How much charge puts LiH³⁺'s 4fφ level at −0.5?

An electron in ℝ³ has H = −½Δ − λ(3/r_A + 1/r_B) in atomic units, with A and B fixed 3 apart. 4fφ is the lowest level with axial angular momentum 3. We enclose the coupling λ at which its energy is −0.5.

Bounds are rounded outwards (lower ones down, upper ones up), and the denominator ⟨P·WP⟩ is rounded down. Gaps come from the printed bounds.

Put ξ = (r_A+r_B)/3, η = (r_B−r_A)/3 and ψ = (x+iy)³e^(−1.5ξ)P(ξ,η), with AB along z. Times 2r_Ar_B, the equation becomes LP = λWP, with W = 12ξ + 6η ≥ 6 and
LP = −(ξ²−1)(P_ξξ − 3P_ξ) − 8ξ(P_ξ − 1.5P) − (1−η²)(P_ηη − 2.25P) + 8ηP_η.
L is symmetric for the weight [(ξ²−1)(1−η²)]³e^(−3ξ), under which ξ and η are independent, with ⟨ξ⟩ = 392/141, ⟨ξ²⟩ = 3559/423, ⟨η²⟩ = 1/9, ⟨η⁴⟩ = 1/33, ⟨η⁶⟩ = 5/429 and ⟨η⁸⟩ = 7/1287.

λ is the lowest eigenvalue of this problem, and Temple's bound needs a floor ρ under the second. The values of 1/λ are the eigenvalues of the attraction relative to −½Δ + 0.5. For one charge Z they are Z times 1/4 (once), 1/5, 1/6, …, from hydrogen's levels at m = 3. By Weyl's inequality, the sum's second is at most A's second plus B's first. So 1/λ₂ ≤ (3)(1/5) + (1)(1/4), and ρ = 20/17 will do. Adding the two top ones already gives λ ≥ 1.

L acts as
L(1) = 2.25 + 12ξ − 2.25η²,
L(η) = 10.25η + 12ξη − 2.25η³,
L(η²) = −2 + 20.25η² + 12ξη² − 2.25η⁴,
so P = 6 + 5η + 2η² has LP = 9.5 + 72ξ + 51.25η + 60ξη + 27η² + 24ξη² − 11.25η³ − 4.5η⁴ and WP = 72ξ + 36η + 60ξη + 30η² + 24ξη² + 12η³.
Then ⟨P·LP⟩/⟨P·WP⟩ ≈ 1491.293/1430.337, the mean, is between 1.04261 and 1.04262, so λ ≤ 1.04262. The residual f = LP − 1.04WP is
9.5 − 2.88ξ + 13.81η − 2.4ξη − 4.2η² − 0.96ξη² − 23.73η³ − 4.5η⁴.
Averaged over η, f² is about 87.770 − 56.842ξ + 9.5767ξ², and its exact coefficients give ⟨f²⟩ ≤ 10.4. The variance is at most ⟨f²/W⟩/⟨P·WP⟩, and W ≥ 6 puts that under 10.4/(6×1430.337) ≤ 0.00122. Temple's bound, mean − variance/(ρ − mean), is λ ≥ 1.04261 − 0.00122/(20/17 − 1.04262) ≥ 1.0334.

Goerisch's device recovers what W ≥ 6 wastes: for any polynomial w, ⟨f²/W⟩ ≤ 2⟨fw⟩ − ⟨Ww²⟩ + ⟨(f−Ww)²⟩/6. From 1.74 at w = 0, the best w of degrees (0,1) in ξ and η gives 1.71 (λ ≥ 1.03367), (1,2) gives 0.675 (λ ≥ 1.03908), (1,4) gives 0.456 (λ ≥ 1.04022), (2,6) gives 0.352 (λ ≥ 1.04077) and (4,8) gives 0.331 (λ ≥ 1.04088).

At w = 0, dropping any term but the 6 from 6 + 5η + 2η² leaves [0.82, 1.07] without 5η and [1.002, 1.045] without 2η².

Lehmann's method maximizes Temple's bound over all P of given degrees in ξ and η, still with ρ = 20/17. The small w has the same degrees as P, and the large w, which the gap refers to, one more in ξ and two more in η. Each row raises whichever degree turns out to help more.
degrees | λ ≥ (small w) | λ ≥ (large w) | λ ≤ | gap/λ | time
(0,0) | 0.852 | 1.014 | 1.060 | 4.4% | 1 ms
(0,1) | 1.0167 | 1.0365 | 1.0440 | 0.72% | 2 ms
(0,2) | 1.0349 | 1.0403 | 1.0426 | 0.22% | 3 ms
(1,2) | 1.04035 | 1.04155 | 1.04208 | 0.051% | 7 ms
(1,3) | 1.04152 | 1.04184 | 1.04202 | 0.017% | 10 ms
(2,3) | 1.041876 | 1.041960 | 1.041997 | 0.0036% | 30 ms
(3,3) | 1.041923 | 1.041977 | 1.041996 | 0.0018% | 40 ms
(3,4) | 1.0419825 | 1.0419897 | 1.0419939 | 0.00040% | 60 ms
(4,4) | 1.0419902 | 1.0419925 | 1.0419938 | 0.00012% | 0.1 s

By scaling, charges 3 and 1 at the distance 3λ have the energy (−0.5)/λ². By the virial theorem, distance times energy falls as they part, so LiH³⁺ at 3 has 4fφ above (−0.5)/1.041992 ≥ −0.4799.